Stability against breakup of charges (−3, +4, +1, −2) of masses (2, 1.5, 1.5, 1)

Four point charges move in continuous three-dimensional space, with H = Σ pᵢ²/2mᵢ + Σᵢ<ⱼ qᵢqⱼ/rᵢⱼ and ħ = 1. Particles 1 to 4 have charges −3, +4, +1, −2 and masses 2, 1.5, 1.5, 1. E is the bottom of the spectrum, at zero total momentum. Labels such as 12 name groups of particles. Is there a bound state, and by how much?

All bounds are rounded outwards (lower ones down, upper ones up). Percentages come from the printed numbers and, except the first trial function's, are rounded down.

By the HVZ theorem the continuum starts at the lowest breakup into two fragments. A trial energy proves binding only against lower bounds on those. A fragment with no attraction counts as 0, and a pair with attraction −g/r and ν = 1/mᵢ + 1/mⱼ has −g²/(2ν). Triples are bounded below by a verified local energy (Barta) or by their pairs. Upper bounds come from Gaussians or from their own breakups. Rounded outwards:
12: g = 12, ν = 7/6, energy [−61.715, −61.714]
13: g = 3, ν = 7/6, energy [−3.858, −3.857]
24: g = 8, ν = 5/3, energy −19.2
34: g = 2, ν = 5/3, energy −1.2
123: [−61.801, −61.714], not shown to be below its pair 12
124: [−63.675, −63.533], at least 2.9% below its pair 12
134: [−3.869, −3.857], not shown to be below its pair 13
234: [−19.232, −19.200], not shown to be below its pair 24

The breakups are:
fragments | their charges | energy
124 + 3 | −1, +1 | [−63.675, −63.533]
12 + 34 | +1, −1 | [−62.915, −62.914]
123 + 4 | +2, −2 | [−61.801, −61.714]
13 + 24 | −2, +2 | [−23.058, −23.057]
234 + 1 | +3, −3 | [−19.232, −19.200]
134 + 2 | −4, +4 | [−3.869, −3.857]
14 + 23 | −5, +5 | 0
The lowest is 124 + 3. If the lowest breakup has oppositely charged fragments, their 1/r tail binds them. Here every breakup is of that type. So the system is bound whatever a trial function gives.

A first trial function is exp(−Σ aᵢⱼrᵢⱼ²), with a₁₂ = 30, a₁₃ = 0.11, a₂₄ = 0.35, a₃₄ = 0.26 and the rest zero. Its kinetic energy is (3/2)Σaν ≈ (3/2)(30 × 7/6 + 0.11 × 7/6 + 0.35 × 5/3 + 0.26 × 5/3) ≈ 54.2. Each ⟨1/r⟩ is √(8/(πΩ)), where Ω is the pair's resistance in a network of conductances aᵢⱼ: Ω₁₂ = 0.03326, Ω₁₃ = 3.869, Ω₁₄ = 2.363, Ω₂₃ = 3.864, Ω₂₄ = 2.341, Ω₃₄ = 2.912. The potential energy is −12 × 8.750 − 3 × 0.8113 + 6 × 1.038 + 4 × 0.8118 − 8 × 1.043 − 2 × 0.9351 ≈ −108.2. The total, about −54.0, is 15% short of −63.675.

Sums of such Gaussians, with every aᵢⱼ locally optimized as a random search adds terms, under a growing cap on their widths, give in ball arithmetic the upper bounds U. Margins are relative, and rounded down.
Gaussians | U | margin below −63.675 | below −63.533 (no proof) | seconds
1 | −54.0 | −15.2% | −15.1% | 0.02
3 | −63.0 | −1.07% | −0.839% | 0.07
8 | −63.7 | 0.0392% | 0.262% | 0.2
20 | −64.001 | 0.511% | 0.736% | 1
60 | −64.071 | 0.621% | 0.846% | 2.7
200 | −64.078 | 0.632% | 0.857% | 13

U first passes −63.675 with eight Gaussians. The system is bound, by at least 0.403. A separate splitting of H into triples gives E ≥ −64.54, so the binding energy is at most 1.01.

In the last trial state (⟨1/r⟩ is rounded so as to raise the energy, and ⟨r⟩ is uncertified):
pairs | qᵢqⱼ | ⟨1/r⟩ | ⟨r⟩ | ⟨r⟩ of the pair alone
12 | −12 | 10.217 | 0.147 | 0.146
13 | −3 | 0.83825 | 1.59 | 0.583
14 | +6 | 1.7179 | 0.870 | –
23 | +4 | 0.83342 | 1.60 | –
24 | −8 | 1.8326 | 0.864 | 0.313
34 | −2 | 1.0057 | 1.50 | 1.25